Six neutrons in the 0i13/2 shell with a Gaussian force: bounds on the lowest I = 0 level

Six neutrons occupy one j = 13/2 orbit, a finite basis of 14 states, as in the simplest model of ¹⁸⁸Pb on a ¹⁸²Pb core. In MeV,
H = −2 n₀ − 1.19 n₂ − 0.64 n₄ − 0.39 n₆ − 0.27 n₈ − 0.19 n₁₀ − 0.16 n₁₂,
where n_J counts the pairs of angular momentum J = 0, 2, …, 12. The pair energies come, scaled and rounded, from an attraction ∝ exp(−r²/μ²) that acts only in even partial waves, with μ = 1 in units of the oscillator length. Bound E, the lowest of the four levels with total spin I = 0.

After allowing for any numerical error, bounds are rounded outwards (lower ones down, upper ones up), and the certificate's collected terms down. Gaps and percentages come from the printed numbers.

⟨H⟩ depends only on the mean n_J ≥ 0, so minimizing it under any conditions that every state obeys bounds E from below. There are 6·5/2 = 15 pairs, so E ≥ 15·(−2) = −30. Written as a sum over pairs, I² fixes X = 6 n₂ + 20 n₄ + 42 n₆ + 72 n₈ + 110 n₁₀ + 156 n₁₂ at I(I + 1) + 6·4·j(j + 1) = 1170. These sum rules give −16.200, at n₀ = 15/2 and n₁₂ = 15/2.

The square of the rank-k multipole operator (k = 2, …, 13) can't be negative. Recoupled into pairs, it is G_k = 6 + 2 Σ R_k(J) n_J ≥ 0, with R_k(J) = −14{13/2 13/2 J; 13/2 13/2 k} (a 6j symbol). With v particles unpaired (the seniority), the quasi-spin Casimir gives n₀ = (6 − v)(10 − v)/28. The levels divide into 1 with v = 0, 1 with v = 4 and 2 with v = 6, so n₀ ≤ 15/7.

Of these 13 inequalities the minimum violates seven. Each step imposes the violated one that raises the bound most. Only the closest runners-up are named, and bounds come from the unrounded minima.
1. G₁₃ ≈ 6 − 2 n₀ − 1.3 n₂ − 0.4673 n₄ − 0.0885 n₆ − 0.008 n₈ − 0.0003 n₁₀ − 3×10⁻⁶ n₁₂ is −9.00 there. Imposing G₁₃ ≥ 0 gives E ≥ −8.894, at n₀ ≈ 2.71, n₆ ≈ 6.56 and n₁₂ ≈ 5.74. In its place, G₃ (which was −14) would give −10.160, G₅ (which was −15) would give −11.941 and n₀ ≤ 15/7 would give −12.082.
2. G₁₁ ≈ 6 − 2 n₀ + 0.6231 n₂ + 0.224 n₄ − 0.8221 n₆ − 0.3367 n₈ − 0.0335 n₁₀ − 0.0007 n₁₂ is −4.8 there. Imposing G₁₁ ≥ 0 gives E ≥ −8.599, at n₀ ≈ 2.38, n₄ ≈ 2.56, n₈ ≈ 5.37 and n₁₂ ≈ 4.69. In its place, n₀ ≤ 15/7 would give −8.684, G₅ (which was −3.8) would give −8.773 and G₇ (which was −4.6) would give −8.841.
3. G₅ = 6 − (184756 n₀ + 39083 n₂ − 81415 n₄ − 2886 n₆ + 64614 n₈ − 60159 n₁₀ + 73931 n₁₂)/92378 is −4.0 there. Imposing G₅ ≥ 0 gives E ≥ −8.586, at n₀ ≈ 2.0507, n₄ ≈ 3.4620, n₆ ≈ 3.1491, n₈ ≈ 0.24122 and n₁₂ ≈ 6.0970. In its place, G₉ (which was −4.1) would give −8.589.
4. G₇ = 6 − (1385670 n₀ − 330429 n₂ − 177745 n₄ + 409149 n₆ − 465201 n₈ + 488675 n₁₀ + 155727 n₁₂)/692835 is −0.281 there. Imposing G₇ ≥ 0 gives E ≥ −8.577, at n₀ ≈ 2.0396, n₄ ≈ 3.5456, n₆ ≈ 2.9443, n₈ ≈ 0.40458 and n₁₂ ≈ 6.0660. In its place, G₄ (which was −0.075) would give −8.586.
5. G₃ = 6 − (48620 n₀ + 31603 n₂ + 2105 n₄ − 19994 n₆ − 16654 n₈ + 10725 n₁₀ + 17303 n₁₂)/24310 is −0.0050 there. Imposing G₃ ≥ 0 gives E ≥ −8.577, at n₀ = 15/7, n₄ = 54/17, n₆ ≈ 2.50, n₈ ≈ 1.02, n₁₀ ≈ 0.724 and n₁₂ ≈ 5.44.
Now all 13 hold. For a certificate, subtract the conditions with rounded multipliers, collect terms, and give all 15 pairs the lowest coefficient:
H ≥ H − 0.672 G₁₃ − 0.054 G₅ − 0.0356 G₇ − 0.0271 G₃ − 0.00214 (X − 1170)
≥ −2.22840 − 0.42260 n₀ − 0.28815 n₂ − 0.42314 n₄ − 0.42334 n₆ − 0.42337 n₈ − 0.42331 n₁₀ − 0.42334 n₁₂
≥ −2.22840 − 15·0.42337 ≥ −8.579. The unrounded certificate, which isn't printed, proves the stronger −8.577.
Leaving out one group at a time, the linear program falls to −12.082 without the odd-rank G_k, and can spare seniority or the even-rank G_k.

Trial states in this sector bound E from above. The one of seniority 0, with n_J ≈ 2.14, 0.71, 1.29, 1.86, 2.43, 3.00, 3.57, gives E ≤ −8.479. One of greatest G₂, with n_J ≈ 1.58, 0.47, 2.86, 2.13, 1.66, 1.78, 4.52, gives E ≤ −7.887. The best I = 0 vector in 151 determinants (10 ms), with n_J ≈ 2.14, 0.68, 1.38, 1.89, 2.36, 2.90, 3.66, gives E ≤ −8.4822. The best vector's excess of 0.0968 MeV over −8.579 comes from the certificate's terms (multiplier times value in the unrounded state), led by 0.13522·0.682 for n₂ (95%).

For O of the form a†a†a† (T1) or a†a†a (T2), the three-body terms of O†O + OO† ≥ 0 cancel, which leaves 34 matrix conditions on the n_J, of size ≤ 7. Step 5 violates 21, above all T2 at rank 7/2. That one implies −27 n₀ + 55 n₂ + 48 n₄ + 3 n₆ + 23 n₈ + 117 n₁₀ − 77 n₁₂ ≥ 0, where step 5 has −209, and this cut alone gives −8.525. With all 34, a minimum (uncertified) has n_J ≈ 2.14, 0.68, 1.39, 1.89, 2.35, 2.88, 3.67.
conditions | E ≥ | gap | time
sum rules | −16.200 | 233% | <1 ms
linear program | −8.577 | 2.9% | 2 ms
+ T1 | −8.532 | 1.5% | 20 ms
+ T2 | −8.4827 | 0.015% | 60 ms
Gaps to the upper bound are shares of the 3.3130 MeV of binding below −5.1692, the mean energy of all states. So −8.4827 ≤ E ≤ −8.4822 MeV, with the lower bound from the T2 row, whose own certificate isn't printed.

Nearby spins have these numbers of levels, two lower bounds and upper bound.
I | levels | linear program | + T1, T2 | E ≤
0 | 4 | −8.58 | −8.49 | −8.48
1 | 1 | −7.78 | −7.08 | −5.23
2 | 7 | −8.21 | −7.81 | −7.69
3 | 5 | −7.88 | −7.31 | −6.36
4 | 11 | −8.12 | −7.73 | −7.10
5 | 7 | −7.77 | −7.22 | −6.44
6 | 13 | −7.98 | −7.61 | −6.86
7 | 9 | −7.61 | −7.08 | −6.30
The ground state lies at or below −8.48. Run on all 24 possible spins, listed or not, the linear program proves that it has I = 0, the least bound among the rest being −8.21 at I = 2.